Quantum free energy of scalar vibrations on a three-dimensional net with coordination 4 and 6 at T = 1/2

The infinite net has sites A, B, C and D in each cell (r₁,r₂,r₃). The bonds are A–A(0,0,1), A–C, A–C(0,−1,0), A–D(−1,0,0), A–D(−1,−1,0), B–C, B–C(0,−1,0), B–D, B–D(0,−1,0), C–C(0,0,1), D–D(0,0,1) and their translates, where a bare letter means cell 0. Each site has one displacement u, with mass 1 on A, B and 4 on C, D. Bonds have energy ½κ(u − u′)², with κ = 1 on every bond. With ħ and Boltzmann's constant 1, bound W, the excess of the quantum over the classical free energy per mode.

Bounds are rounded outwards (lower ones down, upper ones up), and the gaps between them come from the printed numbers.

W is the mean of g = T ln(sinh y/y), y = √x, over the eigenvalues x = ω² of D, the matrix of force constants with each row divided by the mass of its site. As a sum of T ln(1 + x/ν²) over Matsubara frequencies ν, g(x) has derivatives of alternating sign. The absolute entries of D map the site weights (4, 1, 1, 1) to (36, 8, 9/2, 9/2), at most 9 times as much, so x ≤ 9.

Site A has four springs to mass 4 and two springs to mass 1, so Dᵢᵢ = 6 and (D²)ᵢᵢ = 6² + 4×1/4 + 2×1 = 39.
Site B has four springs to mass 4, so Dᵢᵢ = 4 and (D²)ᵢᵢ = 4² + 4×1/4 = 17.
Each of the two sites C and D has two springs to mass 4 and four springs to mass 1, so Dᵢᵢ = 3/2 and (D²)ᵢᵢ = (3/2)² + 2×1/16 + 4×1/4 = 27/8.

For k = 0, 1, …, the moments mₖ = ⟨xᵏ⟩ begin 1, 13/4, 251/16, 2903/32, 147811/256, 2003309/512, 56774983/2048, 830498975/4096. The means of (9 − x)xᵏ begin 23/4, 217/16, 1615/32, 61205/256, 657289/512, 15344141/2048.

A Gauss, Radau or Lobatto rule replaces the spectrum by a few weighted nodes with the same moments up to order K, fixing none, one or both ends of x's range as nodes. The others are the roots of a polynomial that is orthogonal under the weight which vanishes at those ends. The rule integrates a Hermite interpolant of g, whose remainder has one sign, so rules with a node at 0 give lower bounds and the others upper bounds.
K = 1: Lobatto gives (23/36) g(0) + (13/36) g(9), so W ≥ 0.217.
   Gauss gives g(13/4), so W ≤ 0.247.
K = 2: Radau gives (82/251) g(0) + (169/251) g(251/52), so W ≥ 0.2371.
   Radau gives (529/611) g(217/92) + (82/611) g(9) ≈ 0.15850 + 0.08091, so W ≤ 0.2395.
K = 3: Lobatto gives 0.2339 g(0) + 0.69043 g(1615/434) + 0.07564 g(9) ≈ 0 + 0.19247 + 0.04560, so W ≥ 0.23807.
   Gauss, from the roots of 1312x² − 10172x + 12477, gives 0.633363 g(1.52758) + 0.366637 g(6.22547) ≈ 0.076878 + 0.161465, so W ≤ 0.23835.
K = 4: Radau, from the roots of 199632x² − 1856948x + 3390925, gives 0.1438 g(0) + 0.597965 g(2.49564) + 0.258248 g(6.80621) ≈ 0 + 0.115397 + 0.122845, so W ≥ 0.238242.
   Radau, from the roots of 435216x² − 2827220x + 2848585, gives 0.535619 g(1.24689) + 0.425856 g(5.24924) + 0.0385246 g(9) ≈ 0.053509 + 0.161538 + 0.023226, so W ≤ 0.238273.

Gaps are relative to the last row's midpoint, W ≈ 0.238.
K | W ≥ | W ≤ | gap/W
5 | 0.2382584 | 0.2382624 | 0.0017%
6 | 0.23826135 | 0.23826171 | 0.00015%
7 | 0.238261467 | 0.238261513 | 1.9×10⁻⁵%
These rules and 16 exact moments took 0.1 s. The Wigner–Kirkwood series begins with about 0.2708 − 0.04358 + 0.01600 − 0.007637 ≈ 0.2356. At K = 6, knowing only x ≤ 18 gives W ≤ 0.23826192, and having no ceiling W ≤ 0.23826234, which multiply the gap by 1.6 and 2.8.

The derivatives of √x and ln x alternate too, so the K = 7 rules put the zero-point energy per mode at 0.8361 ≤ ⟨ω⟩/2 ≤ 0.8418. For the classical free energy T⟨ln(ω/T)⟩ they give only the upper bound 0.5672, since the lower rule has a node at ω = 0.